Casimir bounds for Mn₈Fe₈ as a ring of 8 with a dangling site on each vertex

Sites 1…8 are Mn²⁺ (s = 5/2); sites 9…16 are Fe³⁺ (s = 5/2). H = Σ J Sᵢ·Sⱼ over 16 bonds (model values, cm⁻¹):
J = 10 on 1–9, 2–10, 3–11, 4–12, 5–13, 6–14, 7–15, 8–16
J = 4 on 1–2, 1–8, 2–3, 3–4, 4–5, 5–6, 6–7, 7–8
Bound E₀, the lowest of its 2.8×10¹² energies, by splitting H into solvable pieces.

Bounds are rounded outwards (lower ones down, upper ones up). Gaps, the slack and its shares come from the printed numbers.

If H is a sum of pieces, E₀ is at least the sum of their lowest eigenvalues. S(A) sums the spins on the sites A, so S(A)² = Σ s(s+1) + 2Σ Sᵢ·Sⱼ. Two such spins of sizes a and b, coupled to c (written a ⊗ b → c), have S(A)·S(B) = [c(c+1) − a(a+1) − b(b+1)]/2. Images are under the 16 symmetries generated by (2 8)(3 7)(4 6)(10 16)(11 15)(12 14) and (1 2 3 4 5 6 7 8)(9 10 11 12 13 14 15 16).

Minimizing each bond, E₀ ≥ −8×4×(5/2)×(5/2 + 1) − 8×10×(5/2)×(5/2 + 1) = −980. That would need S₁·S(2,8,9) = −3×8.75 = −26.25, below its minimum −21.25.

A star is a site with some of its neighbours. A linear program shares the couplings among stars:
  2 S₁·S(2,9) ≥ −2×(5/2)×(5 + 1) = −30 [16 images]
  6 S₁·S₉ ≥ −6×(5/2)×(5/2 + 1) = −52.5; likewise S₂·S₁₀, S₃·S₁₁, S₄·S₁₂, S₅·S₁₃, S₆·S₁₄, S₇·S₁₅ and S₈·S₁₆
Pairs in several pieces get their full J: 2×2 = 4 on 1–2; 6 + 2×2 = 10 on 1–9 (and pairs equivalent by symmetry). So E₀ ≥ −16×30 − 8×52.5 = −900.

Any state's mean energy bounds E₀ from above. A collinear state with 2, 4, 6, 8, 9, 11, 13, 15 down satisfies every bond and gives −8×62.5 − 8×25 = −700. In a coupled state Sᵢ acts as gᵢS(A) (projection theorem), with g = 1 at first. Joining A to B adds the energy K times the product S(A)·S(B), where K = Σ J gᵢgⱼ over the bonds between them:
  Align S(2,8,9) to 15/2: g = 1/3.
  Align S(4,11) to 5: g = 1/2.
  Align S(5,7,14) to 15/2: g = 1/3.
  Align S(10,12,16) to 15/2: g = 1/3.
  Align S(13,15) to 5: g = 1/2.
  S₁ with S(2,8,9), 5/2 ⊗ 15/2 → 5: product (30 − 8.75 − 63.75)/2 = −21.25, K = 2×4×(1/3) + 10×(1/3) = 6, energy −127.5; g scales by (8.75 − 21.25)/30 = −5/12 and 17/12.
  S(1,2,8,9) with S(4,11), 5 ⊗ 5 → 10: product (110 − 30 − 30)/2 = 25, K = 0, energy 0; g scales by 1/2 and 1/2.
  S(1,2,4,8,9,11) with S₃, 10 ⊗ 5/2 → 15/2: product (63.75 − 110 − 8.75)/2 = −27.5, K = 4×(17/72) + 4×(1/4) + 10×(1/4) = 40/9, energy −1100/9; g scales by (110 − 27.5)/63.75 = 22/17 and −5/17.
  S(1,2,3,4,8,9,11) with S(13,15), 15/2 ⊗ 5 → 25/2: product (168.75 − 63.75 − 30)/2 = 37.5, K = 0, energy 0; g scales by (63.75 + 37.5)/168.75 = 3/5 and 2/5.
  S(1,2,3,4,8,9,11,13,15) with S(10,12,16), 25/2 ⊗ 15/2 → 5: product (30 − 168.75 − 63.75)/2 = −101.25, K = 2×10×(11/60)×(1/3) + 10×(33/170)×(1/3) = 286/153, energy −6435/34; g scales by (168.75 − 101.25)/30 = 9/4 and −5/4.
  S(1,2,3,4,8…13,15,16) with S₆, 5 ⊗ 5/2 → 15/2: product (63.75 − 30 − 8.75)/2 = 12.5, K = 0, energy 0; g scales by (30 + 12.5)/63.75 = 2/3 and 1/3.
  S(1,2,3,4,6,8…13,15,16) with S(5,7,14), 15/2 ⊗ 15/2 → 0: product (0 − 63.75 − 63.75)/2 = −63.75, K = 4×(99/340)×(1/3) + 2×4×(1/3)×(1/3) + 10×(1/3)×(1/3) + 4×(11/40)×(1/3) + 2×10×(3/10)×(1/3) = 485/102, energy −303.125.
So E₀ ≤ −127.5 − 1100/9 − 6435/34 − 303.125 < −742.11, with S = 0.

method | certified E₀ | relative gap to −820.56
16 bonds | ≥ −980.00 | 19%
+ 32 stars | ≥ −900.00 | 9.7%
+ mixtures of S(A)², S(B)², S(A)·S(B) on pairs, ≤ 6 connected sites, stars or bicliques (0.1 s) | ≥ −900.00 | 9.7%
SDP, ⟨O†O⟩ ≥ 0 for O linear in the spins (13 moments, <0.1 s) | ≥ −980.01 | 19%
SDP, O quadratic (529 moments, 1 s) | ≥ −823.93 | 0.41%
collinear | ≤ −700.00 | 15%
coupled | ≤ −742.11 | 9.6%
matrix-product state (80 multiplets kept, S = 0, 4 s) | ≤ −820.56 | 0

Uncertified ⟨Sᵢ·Sⱼ⟩, averaged over images, in the matrix-product state (coupled state in brackets): −5.64 (−6.72) on 1–2, −8.00 (−6.59) on 1–9. The last split's slack, −820.56 + 900 = 79.44, divides among its pieces by how far their means in that state (from unrounded correlations) exceed their minima:
piece | mean | minimum | share with images
2 S₁·S(2,9) | −27.28 | −30 | 55%
6 S₁·S₉ | −48.0 | −52.5 | 45%